A sum of squares for three coupled anharmonic coordinates

(a) A particle in three dimensions has H = −∇² + V with V = 2y⁴ + 4y²z² + z⁴ + x² + xy/4 (ħ²/2m = 1). E₀ is its lowest energy. Enclose E₀ between a sum of squares and a Gaussian.
(b) As in (a), with V = 2y⁴ + 4y²z² + z⁴ + 2x² + xy/4.
(c) As in (a), with V = 2y⁴ + 4y²z² + z⁴ + 9x² + xy/4.

Bounds are rounded outwards (lower ones down, upper ones up). Gaps and percentages come from the rounded numbers as printed.

(a) For any real vector field W, H = ΣAᵢ†Aᵢ + U with Aᵢ = ∂ᵢ + Wᵢ and U = V + div W − |W|². So E₀ ≥ min U.

W = (15x/16, 15y/16, 15z/16) has div W = 45/16 and |W|² = 225x²/256 + 225y²/256 + 225z²/256, so
  U = 2y⁴ + 4y²z² + z⁴ + 31x²/256 + xy/4 − 225y²/256 − 225z²/256 + 45/16
    = 2(y² + 5z²/8 − 353/1024)² + (7/32)(z² − 5/128)² + 3y²z²/2 + (31/256)(x + 32y/31)² + 23y²/62 + 84361/32768
and E₀ ≥ 84361/32768 > 2.57.

W = (9x/10, 3y/2, 13z/10) has div W = 37/10 and |W|² = 81x²/100 + 9y²/4 + 169z²/100, so
  U = 2y⁴ + 4y²z² + z⁴ + 19x²/100 + xy/4 − 9y²/4 − 169z²/100 + 37/10
    = 2(y² + 7z²/10 − 49/80)² + (1/50)(z² + 5/8)² + 6y²z²/5 + (19/100)(x + 25y/38)² + 179y²/1520 + 4707/1600
and E₀ ≥ 4707/1600 > 2.94.

W = (39x/40 + y/20, x/20 + 59y/40, 5z/4) has div W = 37/10 and |W|² = 61x²/64 + 49xy/200 + 697y²/320 + 25z²/16, so
  U = 2y⁴ + 4y²z² + z⁴ + 3x²/64 + xy/200 − 697y²/320 − 25z²/16 + 37/10
    = 2(y² + 11z²/16 − 701/1280)² + (7/128)(z² − 289/560)² + 5y²z²/4 + (3/64)(x + 4y/75)² + 371y²/30000 + 69117/22400
and E₀ ≥ 69117/22400 > 3.08.

Upper bound. Let ψ² be Gaussian with covariance C = [[α, κ, 0], [κ, β, 0], [0, 0, δ]] and mean 0, so that its kinetic energy is tr C⁻¹/4. Here ⟨V⟩ = 6β² + 4βδ + 3δ² + α + κ/4. With α = 1/2, β = 1/4, δ = 1/4 and κ = 0, E₀ ≤ (1/2 + 1 + 1) + (3/8 + 1/4 + 3/16 + 1/2) = 61/16 < 3.82.

So 3.08 ≤ E₀ ≤ 3.82, a gap of 20% of the zero-point energy (3.73). Numerically (uncertified) E₀ ≈ 3.733. On the same scale the lower bounds 2.57, 2.94 and 3.08 miss it by 31%, 21% and 18%, and the upper by 2.3%.

(b) W = (4x/3, 4y/3, 4z/3) has div W = 4 and |W|² = 16x²/9 + 16y²/9 + 16z²/9, so
  U = 2y⁴ + 4y²z² + z⁴ + 2x²/9 + xy/4 − 16y²/9 − 16z²/9 + 4
    = 2(y² + 5z²/8 − 41/72)² + (7/32)(z² − 17/21)² + 3y²z²/2 + (2/9)(x + 9y/16)² + 55y²/128 + 1819/567
and E₀ ≥ 1819/567 > 3.20.

W = (11x/8, 11y/8, 5z/4) has div W = 4 and |W|² = 121x²/64 + 121y²/64 + 25z²/16, so
  U = 2y⁴ + 4y²z² + z⁴ + 7x²/64 + xy/4 − 121y²/64 − 25z²/16 + 4
    = 2(y² + 11z²/16 − 137/256)² + (7/128)(z² − 93/112)² + 5y²z²/4 + (7/64)(x + 8y/7)² + 3y²/28 + 3037/896
and E₀ ≥ 3037/896 > 3.38.

W = (7x/5 + y/25, x/25 + 7y/5, 6z/5) has div W = 4 and |W|² = 1226x²/625 + 28xy/125 + 1226y²/625 + 36z²/25, so
  U = 2y⁴ + 4y²z² + z⁴ + 24x²/625 + 13xy/500 − 1226y²/625 − 36z²/25 + 4
    = 2(y² + 7z²/10 − 1251/2500)² + (1/50)(z² − 243/250)² + 6y²z²/5 + (24/625)(x + 65y/192)² + 1367y²/38400 + 217519/62500
and E₀ ≥ 217519/62500 > 3.48.

Upper bound. Here ⟨V⟩ = 6β² + 4βδ + 3δ² + 2α + κ/4. With α = 1/3, β = 1/4, δ = 1/3 and κ = −1/150, E₀ ≤ (5625/7496 + 1875/1874 + 3/4) + (3/8 + 1/3 + 1/3 + 2/3 − 1/600) < 4.21.

So 3.48 ≤ E₀ ≤ 4.21, a gap of 18% of the zero-point energy. Numerically (uncertified) E₀ ≈ 4.148. On the same scale the lower bounds 3.20, 3.38 and 3.48 miss it by 23%, 19% and 16%, and the upper by 1.5%.

(c) W = (3x/2, 3y/2, 3z/2) has div W = 9/2 and |W|² = 9x²/4 + 9y²/4 + 9z²/4, so
  U = 2y⁴ + 4y²z² + z⁴ + 27x²/4 + xy/4 − 9y²/4 − 9z²/4 + 9/2
    = 2(y² + 5z²/8 − 11/16)² + (7/32)(z² − 17/14)² + 3y²z²/2 + (27/4)(x + y/54)² + 215y²/432 + 181/56
and E₀ ≥ 181/56 > 3.232.

W = (59x/20, 29y/20, 5z/4) has div W = 113/20 and |W|² = 3481x²/400 + 841y²/400 + 25z²/16, so
  U = 2y⁴ + 4y²z² + z⁴ + 119x²/400 + xy/4 − 841y²/400 − 25z²/16 + 113/20
    = 2(y² + 13z²/20 − 921/1600)² + (31/200)(z² − 17/80)² + 7y²z²/5 + (119/400)(x + 50y/119)² + 351y²/2380 + 15937/3200
and E₀ ≥ 15937/3200 > 4.980.

Upper bound. Here ⟨V⟩ = 6β² + 4βδ + 3δ² + 9α + κ/4. With α = 1/6, β = 1/4, δ = 1/3 and κ = 0, E₀ ≤ (3/2 + 1 + 3/4) + (3/8 + 1/3 + 1/3 + 3/2) = 139/24 < 5.792.

So 4.980 ≤ E₀ ≤ 5.792, a gap of 14% of the zero-point energy. Numerically (uncertified) E₀ ≈ 5.7343. On the same scale the lower bounds 3.232 and 4.980 miss it by 44% and 13%, and the upper by 1.0%.